The Ising ferromagnet in a field on a two-dimensional net with coordination 4 and 6, from its Lee–Yang zeros

The infinite net has sites A and B in each cell (r₁,r₂). The bonds are A–A(1,0), A–B, A–B(1,−1), B–B(1,0), B–B(0,1) and their translates, where a bare letter means cell 0. Relative to all spins up, each bond of unlike spins has weight u = e^(−2βJ) = 3/4, and each down spin z = e^(−2βh) = 1/2. Bound p = lim (ln Z)/N per site.

Bounds, including that on the zeros' angle, are rounded outwards (lower ones down, upper ones up). Gaps come from the printed numbers.

By Lee and Yang all zeros lie at z = e^(iθ), so p is the mean of g(x) = ½ ln(1/4 + (1/2)x) over x = 2 − 2cos θ in [0, 4], and g's derivatives alternate in sign. The cluster expansion p = Σ bₖzᵏ gives cₖ = ⟨cos kθ⟩ = −k bₖ, and then ⟨x⟩ = 2 − 2c₁, ⟨x²⟩ = 6 − 8c₁ + 2c₂, and so on.

A cell has one site of coordination 4 and one site of coordination 6, five bonds, no triangles and six four-rings. Expanding the density of down spins on Weitz's tree of self-avoiding walks gives, per cell of two sites:
2b₁ = u⁴ + u⁶, so c₁ ≈ −0.2472
2b₂ = u⁶ + (1/2)u⁸ − (5/2)u¹², so c₂ ≈ −0.1488
2b₃ = u⁸ + u¹⁰ + (1/3)u¹² − 7u¹⁴ − 5u¹⁶ + (31/3)u¹⁸, so c₃ ≈ −0.07560
2b₄ = u¹⁰ + (11/2)u¹² − 3u¹⁴ − (75/4)u¹⁶ − 22u¹⁸ + 41u²⁰ + 48u²² − (209/4)u²⁴, so c₄ ≈ −0.05668
2b₅ = u¹² + 20u¹⁴ − 17u¹⁶ − 70u¹⁸ − (214/5)u²⁰ + 127u²² + 289u²⁴ − 208u²⁶ − 394u²⁸ + (1476/5)u³⁰, so c₅ ≈ −0.03510
2b₆ = 2u¹⁴ + (123/2)u¹⁶ − (224/3)u¹⁸ − (465/2)u²⁰ − 95u²² + (3589/6)u²⁴ + 978u²⁶ − (993/2)u²⁸ − 2888u³⁰ + (1637/2)u³² + 3118u³⁴ − (10739/6)u³⁶, so c₆ ≈ −0.01390
The next cₖ are about 0.00734, 0.0200, 0.0272.

For k = 0, 1, …, the moments mₖ = ⟨xᵏ⟩ begin 1, 10217/4096, then about 7.67985, 25.7809, 90.4466, 325.839. The means of (4 − x)xᵏ begin 6167/4096, then about 2.29769, 4.93855, 12.6768, 35.9472. These means, and the rules and series below, use the unrounded cₖ.

A Gauss, Radau or Lobatto rule replaces the spectrum by a few weighted nodes with the same moments up to order K, fixing none, one or both ends of x's range as nodes. The others are the roots of a polynomial that is orthogonal under the weight which vanishes at those ends. The rule integrates a Hermite interpolant of g, whose remainder has one sign, so rules with a node at 0 give lower bounds and the others upper bounds.
K = 1: Lobatto gives 0.3764 g(0) + 0.6236 g(4) ≈ −0.2609 + 0.2528, so p ≥ −0.009.
   Gauss gives g(2.494), so p ≤ 0.202.
K = 2: Radau gives 0.1898 g(0) + 0.8102 g(3.079) ≈ −0.132 + 0.236, so p ≥ 0.104.
   Radau gives 0.6086 g(1.526) + 0.3914 g(4) ≈ 0.004 + 0.159, so p ≤ 0.163.
K = 3: Lobatto gives 0.1092 g(0) + 0.5776 g(2.149) + 0.3132 g(4) ≈ −0.076 + 0.081 + 0.127, so p ≥ 0.132.
   Gauss, from the roots of x² − 4.544x + 3.654, gives 0.4094 g(1.044) + 0.5906 g(3.500) ≈ −0.053 + 0.205, so p ≤ 0.152.
K = 4: Radau, from the roots of x² − 5.1838x + 5.6247, gives 0.06651 g(0) + 0.43095 g(1.5463) + 0.50254 g(3.6375) ≈ −0.04610 + 0.00493 + 0.18266, so p ≥ 0.1414.
   Radau, from the roots of x² − 3.58928x + 2.19744, gives 0.2961 g(0.7831) + 0.4632 g(2.806) + 0.2407 g(4) ≈ −0.0657 + 0.1164 + 0.0976, so p ≤ 0.1483.

Gaps are relative to the last row's midpoint, p ≈ 0.146.
K | p ≥ | p ≤ | gap/p
5 | 0.1446 | 0.1472 | 1.8%
6 | 0.14575 | 0.14671 | 0.66%
7 | 0.14619 | 0.14656 | 0.25%
8 | 0.14635 | 0.14650 | 0.10%
9 | 0.146423 | 0.146479 | 0.038%
These rules and 9 exact moments took 4 s. Up to K = 1 the lower rules don't beat the trivial p ≥ 0. The cluster expansion begins with about 0.1236 + 0.01861 + 0.003150 + 0.0008857 ≈ 0.1462. Over a range of z, K = 8 gives:
z | p ≥ | p ≤
1/10 | 0.025490 | 0.025491
1/4 | 0.066905 | 0.066907
1/2 | 0.14635 | 0.14650
3/4 | 0.2409 | 0.2440
9/10 | 0.300 | 0.313

The magnetization is M = ⟨(3/4)/(1/4 + (1/2)x)⟩. That function's derivatives have the opposite signs, so the K = 9 rules swap sides and give 0.65002 ≤ M ≤ 0.65099. The lowest node of the upper rule for p, x = 0.384, proves that zeros come within 0.631 radians of z = 1.